How much charge puts NHe⁸⁺'s 5gγ level at −25/18?

An electron in ℝ³ has H = −½Δ − λ(7/r_A + 2/r_B) in atomic units, with A and B fixed 0.6 apart. 5gγ is the lowest level with axial angular momentum 4. We enclose the coupling λ at which its energy is −25/18.

Bounds are rounded outwards (lower ones down, upper ones up), and the denominator ⟨P·WP⟩ is rounded down. Gaps come from the printed bounds.

Put ξ = (r_A+r_B)/0.6, η = (r_B−r_A)/0.6 and ψ = (x+iy)⁴e^(−0.5ξ)P(ξ,η), with AB along z. Times 2r_Ar_B, the equation becomes LP = λWP, with W = 5.4ξ + 3η ≥ 2.4 and
LP = −(ξ²−1)(P_ξξ − P_ξ) − 10ξ(P_ξ − 0.5P) − (1−η²)(P_ηη − 0.25P) + 10ηP_η.
L is symmetric for the weight [(ξ²−1)(1−η²)]⁴e^(−ξ), under which ξ and η are independent, with ⟨ξ⟩ = 2431/266, ⟨ξ²⟩ = 12288/133, ⟨η²⟩ = 1/11, ⟨η⁴⟩ = 3/143, ⟨η⁶⟩ = 1/143 and ⟨η⁸⟩ = 7/2431.

λ is the lowest eigenvalue of this problem, and Temple's bound needs a floor ρ under the second. The values of 1/λ are the eigenvalues of the attraction relative to −½Δ + 25/18. For one charge Z they are (3/5)Z times 1/5 (once), 1/6, 1/7, …, from hydrogen's levels at m = 4. By Weyl's inequality, the sum's second is at most A's second plus B's first. So 1/λ₂ ≤ (21/5)(1/6) + (6/5)(1/5), and ρ = 50/47 will do. Adding the two top ones already gives λ ≥ 25/27.

L acts as
L(1) = 0.25 + 5ξ − 0.25η²,
L(η) = 10.25η + 5ξη − 0.25η³,
L(η²) = −2 + 22.25η² + 5ξη² − 0.25η⁴,
so P = 18 + 5η + η² has LP = 2.5 + 90ξ + 51.25η + 25ξη + 17.75η² + 5ξη² − 1.25η³ − 0.25η⁴ and WP = 97.2ξ + 54η + 27ξη + 15η² + 5.4ξη² + 3η³.
Then ⟨P·LP⟩/⟨P·WP⟩ ≈ 15157.413/16314.195, the mean, is between 0.929093 and 0.929094, so λ ≤ 0.929094. The residual f = LP − 0.93WP is
2.5 − 0.396ξ + 1.03η − 0.11ξη + 3.8η² − 0.022ξη² − 4.04η³ − 0.25η⁴.
Averaged over η, f² is about 8.277 − 2.265ξ + 0.1595ξ², and its exact coefficients give ⟨f²⟩ ≤ 2.32. The variance is at most ⟨f²/W⟩/⟨P·WP⟩, and W ≥ 2.4 puts that under 2.32/(2.4×16314.195) ≤ 5.93×10⁻⁵. Temple's bound, mean − variance/(ρ − mean), is λ ≥ 0.929093 − 5.93×10⁻⁵/(50/47 − 0.929094) ≥ 0.92865.

Goerisch's device recovers what W ≥ 2.4 wastes: for any polynomial w, ⟨f²/W⟩ ≤ 2⟨fw⟩ − ⟨Ww²⟩ + ⟨(f−Ww)²⟩/2.4. From 0.967 at w = 0, the best w of degrees (0,1) in ξ and η gives 0.418 (λ ≥ 0.928902), (1,2) gives 0.107 (λ ≥ 0.929044), (1,4) gives 0.0915 (λ ≥ 0.929051), (2,6) gives 0.0507 (λ ≥ 0.929069) and (4,8) gives 0.0393 (λ ≥ 0.929075).

At w = 0, dropping any term but the 18 from 18 + 5η + η² leaves [0.883, 0.931] without 5η and [0.9278, 0.9292] without η².

Lehmann's method maximizes Temple's bound over all P of given degrees in ξ and η, still with ρ = 50/47. The small w has the same degrees as P, and the large w, which the gap refers to, one more in ξ and two more in η. Each row raises whichever degree turns out to help more.
degrees | λ ≥ (small w) | λ ≥ (large w) | λ ≤ | gap/λ | time
(0,0) | 0.8853 | 0.9273 | 0.9306 | 0.36% | 1 ms
(0,1) | 0.928222 | 0.929016 | 0.929106 | 0.0097% | 2 ms
(0,2) | 0.928941 | 0.929060 | 0.929093 | 0.0036% | 3 ms
(1,2) | 0.9290596 | 0.9290807 | 0.9290878 | 0.00076% | 8 ms
(2,2) | 0.9290775 | 0.9290852 | 0.9290874 | 0.00024% | 20 ms
(3,2) | 0.92908134 | 0.92908642 | 0.92908729 | 9.4×10⁻⁵% | 30 ms
(4,2) | 0.92908234 | 0.92908678 | 0.92908728 | 5.4×10⁻⁵% | 40 ms
(4,3) | 0.92908672 | 0.92908702 | 0.92908723 | 2.3×10⁻⁵% | 80 ms
(5,3) | 0.929087030 | 0.929087141 | 0.929087221 | 8.6×10⁻⁶% | 0.1 s

By scaling, charges 7 and 2 at the distance 0.6λ have the energy (−25/18)/λ². By the virial theorem, distance times energy falls as they part, so NHe⁸⁺ at 0.6 has 5gγ below (−25/18)/0.929088 ≤ −1.494.